Zero-range trimers of two identical ¹³³Cs bosons and one ⁵²Cr atom

Two identical ¹³³Cs bosons and one ⁵²Cr atom are at rest in the continuum, with orbital angular momentum L = 0. Units are such that ħ²/2m = 52/133 and 1. The ¹³³Cs–⁵²Cr pairs alone have zero-range s-wave forces, which act only while the third particle's wave number q is below Λ = 1. The scattering length is a = −30, −100, −1000, ∞, 5000, 300 or 20. Enclose the trimers' energies E = −B.

Bounds and ranges are rounded outwards (lower ends down, upper ends up), with λ rounded up. Percentage excesses and successive ratios come from the printed bounds.

Counting levels. Below the dimer threshold, the number of levels under −B equals the number of eigenvalues above 1 of the Skorniakov–Ter-Martirosian kernel K(q, q′) on 0 < q < Λ (Birman–Schwinger). With k = ħ²/2m, a pair ij and its spectator l have kinetic energy κp² + νq², where κ = kᵢ + kⱼ and ν = kₗ + kᵢkⱼ/κ, and d(q) is the pair's inverse scattering amplitude. Passing a particle k from a pair κ to a pair κ′ contributes w/(π sin φ) times the Legendre function Q₀(z) = artanh(1/z), where sin φ = k/√(κκ′) and w counts the exchanges:
¹³³Cs–⁵²Cr has κ = 185/133 and ν ≈ 0.6721, so d(q) = √(0.4832q² + (133/185)B) − 1/a;
w = 1 and sin φ ≈ 0.7189 give K ≈ 0.4428 Q₀[((185/133)q² + (185/133)q′² + B)/(2qq′)]/√(d(q) d(q′)).
These decimals are rounded, and everything is calculated from the unrounded κ, ν and sin φ.

Scale invariance. At B = 1/a = 0 and without the cut-off, K multiplies q^(is − 1/2) by 2w sinh(φs)/[s sin 2φ cosh(πs/2)]. At s = 0 and φ ≈ 0.80225 this becomes 2wφ/sin 2φ, which is at most λ = 1.606. It falls to 1 at s₀ ∈ [0.71239, 0.71240], so when every a is infinite there is an Efimov tower, with energy ratios tending to exp(2π/s₀) ≈ 6767. Since Q₀ is positive and falls as B grows, Schur's test rules out levels below −B if d(q) ≥ λq√(ν/κ) for all q < Λ. Take a = 300, where the threshold is at B ≈ 1.546×10⁻⁵. The worst q is Λ, so B ≤ κ(λΛ√(ν/κ) + 1/a)² − νΛ² ≤ 1.08.

Sharper tests. A trace of K² or K⁴ below 1 also excludes levels. For two-sided bounds, K is interpolated at n Gauss points on each of about 8 panels (more at shallower depths). Analyticity bounds the error in the Hilbert–Schmidt norm by a δ ∝ 3⁻ⁿ, and no eigenvalue moves by more. For the lowest level:
test | B ≥ | B ≤ | its excess over the best lower bound | time
Schur's test | – | 1.08 | 35998% | <0.01 s
tr K² < 1 | – | 0.00513 | 71% | 0.06 s
tr K⁴ < 1 | – | 0.0031299 | 4.6% | 0.05 s
n = 7, δ ≈ 0.14 | 7.6×10⁻⁵ | 0.014 | 368% | 0.09 s
n = 10, δ ≈ 0.0052 | 0.0028 | 0.0032 | 7.0% | 0.07 s
n = 14, δ ≈ 6.5×10⁻⁵ | 0.002989 | 0.002995 | 0.11% | 0.08 s
n = 19, δ ≈ 2.7×10⁻⁷ | 0.00299182 | 0.00299186 | 0.0013% | 0.1 s
At that level K's largest eigenvalues in size are about 1.000, 0.375, 0.136, 0.052 and 0.021; all but the 1 are slack in the traces. As the depth below threshold shrinks, the three highest eigenvalues rise (uncertified; the trace runs over all, unrounded):
depth | first | second | third | tr K²
0.3 | 0.3005 | 0.0267 | 0.00295 | 0.09099
0.03 | 0.6980 | 0.1622 | 0.0405 | 0.5152
0.003 | 0.9991 | 0.3738 | 0.1357 | 1.160
0.0003 | 1.215 | 0.6047 | 0.2746 | 1.938
3×10⁻⁵ | 1.427 | 0.8568 | 0.4502 | 3.050
3×10⁻⁷ | 2.275 | 1.233 | 0.7271 | 7.466
3×10⁻⁹ | 2.686 | 1.291 | 0.7782 | 9.764

The spectrum, with n = 19 (14 for the last column) and up to five levels. Depths are measured from the threshold.
a | threshold B | depths of the levels | any other is shallower than
−30 | 0 | none found | 7×10⁻¹²
−100 | 0 | [0.0008450, 0.0008451] | 7×10⁻¹²
−1000 | 0 | [0.002209, 0.002210] | 7×10⁻¹²
∞ | 0 | [0.0023829, 0.0023830]; [3.5151×10⁻⁷, 3.5153×10⁻⁷]; [5.1944×10⁻¹¹, 5.1950×10⁻¹¹] | 7×10⁻¹²
5000 | 5.564×10⁻⁸ | [0.002418, 0.002419]; [8.116×10⁻⁷, 8.117×10⁻⁷]; [2.548×10⁻⁹, 2.549×10⁻⁹] | 7×10⁻¹²
300 | 1.546×10⁻⁵ | [0.002976, 0.002977]; [8.790×10⁻⁶, 8.791×10⁻⁶] | 2×10⁻⁹
20 | 0.003477 | [0.01202, 0.01203] | 3×10⁻⁷
At a = ∞ successive ratios lie in [6778, 6780] and [6766, 6768], against the limit of about 6767. At a = −100 and −1000 the trimer is Borromean, as no pair binds.